Two-mode Rabi model with a Kerr term and a cross-Kerr term: lowest level of a sector

A doublet (σz = ±1, σ₊ = σ₋† = |↑⟩⟨↓|) couples to untruncated oscillators a and b. In units of a's quantum,
H = a†a + 0.5b†b + 0.5σz + 0.05a†²a² + 0.05a†a b†b + 0.3(ab + a†b†)(σ₊ + σ₋).
Enclose the lowest energy E among the states that H connects to |0,0,↓⟩ (no quanta in a, none in b).

Bounds are rounded outwards (lower ones down, upper ones up). Gaps, misses and percentage errors come from the printed numbers.

abσ₊ annihilates |0,0,↓⟩, and a†b†σ₊ and a†b†σ₋ alternately generate |0,0,↓⟩, |1,1,↑⟩, |2,2,↓⟩, |3,3,↑⟩, |4,4,↓⟩, …. In this chain d(n) = ⟨n|H|n⟩ and β(n) = ⟨n−1|H|n⟩², counting sites from 0.
|2j,2j,↓⟩: d(2j) = 2j + 0.5(2j) − 0.5 + 0.05(2j)(2j−1) + 0.05(2j)² = 0.4j² + 2.9j − 0.5, β(2j) = 0.09(2j)².
|2j+1,2j+1,↑⟩: d(2j+1) = (2j+1) + 0.5(2j+1) + 0.5 + 0.05(2j+1)(2j) + 0.05(2j+1)² = 0.4j² + 3.3j + 2.05, β(2j+1) = 0.09(2j+1)².
Thus d = −0.5, 2.05, 2.8, 5.75, 6.9, 10.25, 11.8, 15.55, … and β = 0, 0.09, 0.36, 0.81, 1.44, 2.25, 3.24, 4.41, ….

For any weight q > 0, a link can lower the energy by at most qψ(n)² + (β/q)ψ(n−1)², by a completed square. So H ≥ diag R, with R(n) = d(n) − q(n) − β(n+1)/q(n+1) and q(0) = 0. The weights q(2j) = 1.5(2j) and q(2j+1) = 2(2j+1) give
R(2j) = 0.4j² + 2.9j − 0.5 − 1.5(2j) − 0.045(2j+1) = 0.4j² − 0.19j − 0.545,
R(2j+1) = 0.4j² + 3.3j + 2.05 − 2(2j+1) − 0.06(2j+2) = 0.4j² − 0.82j − 0.07.
So R = −0.545, −0.07, −0.335, −0.49, 0.675, … and E ≥ R(0) = −0.545.

Now keep sites 0 to 3 exact. For the tail, q(2j) = 1.5(2j) and q(2j+1) = 1.5(2j+1) give
R(2j) = 0.4j² + 2.9j − 0.5 − 1.5(2j) − 0.06(2j+1) = 0.4j² − 0.22j − 0.56,
R(2j+1) = 0.4j² + 3.3j + 2.05 − 1.5(2j+1) − 0.06(2j+2) = 0.4j² + 0.18j + 0.43.
Beyond site 3, R(n) ≥ R(4) = 0.6 ≥ x = −0.5365, so there the pivots of H − x, eliminated inwards by p(n) = d(n) − x − β(n+1)/p(n+1), are at least q(n). From q(4) = 6, rounding down:
p(3): 6.2865 − 1.44/6 → 6.0465
p(2): 3.3365 − 0.81/6.0465 → 3.2025
p(1): 2.5865 − 0.36/3.2025 → 2.474
p(0): 0.0365 − 0.09/2.474 → 0.0001
All are positive, so E ≥ −0.5365. The state ψ = (50, −6, 1) has Σψ² = 2537 and Σdψ² = −1250 + 73.8 + 2.8 = −1173.4, and the links subtract 2(300√0.09 + 6√0.36) ≥ 187.2, so ⟨H⟩ ≤ (−1173.4 − 187.2)/2537 ≤ −0.5363.

The coupling lowers the level by S = d(0) − E ≈ 0.0364. Each row is a separate certificate, whose pivots keep more digits than the worked ones.
last site kept | lower (pivots) | upper (chain cut there) | gap/S | time
1 | −0.5365 | −0.5348 | 0.047 | 3 ms
2 | −0.536403 | −0.536313 | 0.0025 | 4 ms
3 | −0.5363789 | −0.5363762 | 7.4e-5 | 4 ms
4 | −0.536378441 | −0.536378350 | 2.5e-6 | 4 ms

The bound −0.545 misses by 24% of S, of which 81% is ⟨R⟩ − R(0) and 19% the dropped squares. Uncertified, ⟨a†a⟩ ≈ 0.0155, ⟨b†b⟩ ≈ 0.0155 and ⟨σz⟩ ≈ −0.971.

Second-order perturbation theory about site 0 gives −0.5 − 0.09/2.55 ≈ −0.535294, which is too high by 3.0% of S. Fourth order adds (0.09/2.55²)(0.09/2.55 − 0.36/3.3) ≈ −0.001021, and the sum, −0.536315, is too high by 0.17% of S. Without the odd links (rotating-wave approximation) the lowest level is the unpaired |0,0,↓⟩, at −0.5, which is too high by 100% of S.

With the couplings scaled by λ, new round weights, and the miss and S taken from each row's upper bound:
λ | bound from the least R | E | its miss/S
0.25 | −0.50375 | [−0.50221, −0.50220] | 70%
0.5 | −0.51125 | [−0.50889, −0.50888] | 27%
1.5 | −0.6350 | [−0.5854, −0.5853] | 58%
2 | −0.7250 | [−0.6628, −0.6627] | 38%
3 | −1.225 | [−1.017, −1.016] | 41%